Ground-state bootstrap of two coupled Kerr oscillators and one linear mode

Bosonic modes a, b and c have, with no cut-off on the number of quanta,
  H = a†²a² − a†a + b†²b² − b†b + 4c†c + 0.25(a†b† + ab) + 0.25(b†c† + bc) + 0.25(a†c† + ac).
Bound its lowest eigenvalue E₀ on both sides.

Bounds, including derived ones, are rounded outwards (lower ones down, upper ones up). Widths, growth factors and percentages come from the printed numbers.

Means are taken in a ground state, averaged over (a, b, c) → (−a, −b, −c), (a, b) → (b, a) and complex conjugation, so they are real. The equations of motion are
  [a, H] = 2a†a² − a + 0.25b† + 0.25c†
  [b, H] = 2b†b² + 0.25a† − b + 0.25c†
  [c, H] = 0.25a† + 0.25b† + 4c
Stationarity, ⟨[O, H]⟩ = 0, gives
  O = a²: 4⟨a†a³⟩ + 0.5⟨b†a⟩ + 0.5⟨c†a⟩ = 0
  O = ab: 2⟨a†a²b⟩ + 2⟨b†ab²⟩ + 0.25⟨a†a⟩ − 2⟨ab⟩ + 0.25⟨c†a⟩ + 0.25⟨b†b⟩ + 0.25⟨c†b⟩ + 0.25 = 0
  O = c²: 0.5⟨c†a⟩ + 0.5⟨c†b⟩ + 8⟨c²⟩ = 0
  O = bc: 2⟨b†b²c⟩ + 0.25⟨b†a⟩ + 0.25⟨c†a⟩ + 0.25⟨b†b⟩ + 3⟨bc⟩ + 0.25⟨c†c⟩ + 0.25 = 0
  O = ac: 2⟨a†a²c⟩ + 0.25⟨a†a⟩ + 0.25⟨b†a⟩ + 3⟨ac⟩ + 0.25⟨c†b⟩ + 0.25⟨c†c⟩ + 0.25 = 0
No operator lowers the ground energy, so ⟨O†[H, O]⟩ ≥ 0:
  O = a: −2⟨a†²a²⟩ + ⟨a†a⟩ − 0.25⟨ab⟩ − 0.25⟨ac⟩ ≥ 0
  O = a†: 2⟨a†²a²⟩ + 3⟨a†a⟩ + 0.25⟨ab⟩ + 0.25⟨ac⟩ − 1 ≥ 0
  O = c: −0.25⟨ac⟩ − 0.25⟨bc⟩ − 4⟨c†c⟩ ≥ 0
  O = c†: 0.25⟨ac⟩ + 0.25⟨bc⟩ + 4⟨c†c⟩ + 4 ≥ 0
  O = a†a: −0.25⟨ab⟩ − 0.25⟨ac⟩ ≥ 0
  O = a†b: 2⟨a†²b†a²b⟩ − 2⟨a†b†²ab²⟩ − 0.25⟨a†a²b⟩ + 4⟨a†b†ab⟩ − 0.25⟨a†abc⟩ + 0.25⟨b†ab²⟩ + 0.25⟨b†abc⟩ − 2⟨b†²b²⟩ − 0.5⟨ab⟩ − 0.25⟨bc⟩ ≥ 0

For a short certificate, H equals −2.7 + Σ v†Gv, where the positive pivots of G's Gaussian elimination show that it is a sum of squares:
  v = (ab, b†b, a†a, 1), G = [0.21, 0, 0, 0.2432; 0, 1, −0.105, −1.02; 0, −0.105, 1, −1.02; 0.2432, −1.02, −1.02, 2.662], pivots ≈ 0.21, 1.0, 0.99, 0.055
    v†Gv = a†²a² + b†²b² − 1.04a†a + 0.2432(a†b† + ab) − 1.04b†b + 2.662
  v = (c, b, a, b†, a†), G = [4, 0, 0, 0.25, 0.25; 0, 0.021, −0.016, 0, 0.0034; 0, −0.016, 0.021, 0.0034, 0; 0.25, 0, 0.0034, 0.019, 0.016; 0.25, 0.0034, 0, 0.016, 0.019], pivots ≈ 4.0, 0.021, 0.0088, 0.0021, 0.0019
    v†Gv = 0.04a†a + 0.0068(a†b† + ab) + 0.25(a†c† + ac) + 0.04b†b + 0.25(b†c† + bc) + 4c†c + 0.038
So E₀ ≥ −2.7. With squares only, the optimum has ⟨(a†a − 1)(a†a − 2)⟩ = −0.023, which no whole number of quanta allows. Imposing the sign of such products, near the mean numbers that diagonalization gives for the Kerr modes and their total, closes 5.9% of its distance from the best upper bound found below.

By themselves, squares O†O with O above weight 2 add nothing, since their leading terms can't cancel. They count in the rows that impose both ⟨O†O⟩ ≥ 0 and ⟨O†[H, O]⟩ ≥ 0, which do not use the products. The weights are 1 for a and b and 2 for c. The table has the least and greatest ⟨H⟩ that the constraints allow, for all O up to a weight, from exactly checked semidefinite duals. The width between them is relative to 1.38, the best upper bound's gain over the best coherent state, whose energy is about −0.821.

constraints | free moments | lower | upper | width | seconds
squares only | 19 | −2.2295 | none | — | 0.03
squares and such products | 19 | −2.2278 | none | — | 0.06
both, weight 2 | 28 | −2.2295 | −0.44 | 1.3 | 0.08
both, weight 3 | 84 | −2.2053 | −1.61 | 0.43 | 0.5
both, weight 4 | 201 | −2.2007509 | −2.20050 | 1.8×10⁻⁴ | 8

A trial state with 18 oscillator states a mode gives E₀ ≤ −2.2007497. With constraints left out at weight 3, each bound's distance from the opposite end of the best interval, [−2.2007509, −2.2007497], grows by the factor in brackets:

restriction | lower | upper
O above weight 2 only annihilates | −2.230 (×6.4) | −0.45 (×3.0)
O above weight 2 has at most one creation operator | −2.217 (×3.6) | −0.51 (×2.9)
no O above weight 2 mixes modes | −2.227 (×5.8) | −1.36 (×1.4)
⟨O†[H, O]⟩ ≥ 0 only to weight 2, stationarity kept | −2.216 (×3.4) | −0.51 (×2.9)
⟨O†O⟩ only to weight 2 | −2.223 (×4.9) | −1.56 (×1.1)

With ⟨H⟩ at most the trial state's energy, the constraints bound other means, beside uncertified values.

mean of | certified at weight 3 | an optimum with squares only
a†a | [1.046, 1.091] | 1.10
c†c | [0.01032, 0.01075] | 0.017
a†²a² | [0.117, 0.176] | 0.17
a†² + a² | [−0.051, −0.008] | −0.032
a†b + b†a | [0.043, 0.132] | 0.073
a†b† + ab | [−1.31, −1.08] | −1.25
a†b†ab | [1.15, 1.26] | 1.27

The best coherent state, rounded to a = −0.8i, b = −0.8i and c = −0.1i, gives E₀ ≤ −0.820. On the Fock states |0, 0, 0⟩, |1, 1, 0⟩, |1, 2, 1⟩, |2, 1, 1⟩, |2, 2, 0⟩,
  H = [0, 0.25, 0, 0, 0; 0.25, −2, 0.25√2, 0.25√2, 0.5; 0, 0.25√2, 3, 0, 0; 0, 0.25√2, 0, 3, 0; 0, 0.5, 0, 0, 0],
and the vector (−0.11, 1, −0.07, −0.07, −0.23) gives E₀ ≤ −2.190. The ratio ⟨a†²a²⟩/⟨a†a⟩² is in [0.098, 0.161], so the number distribution is narrower than Poisson's.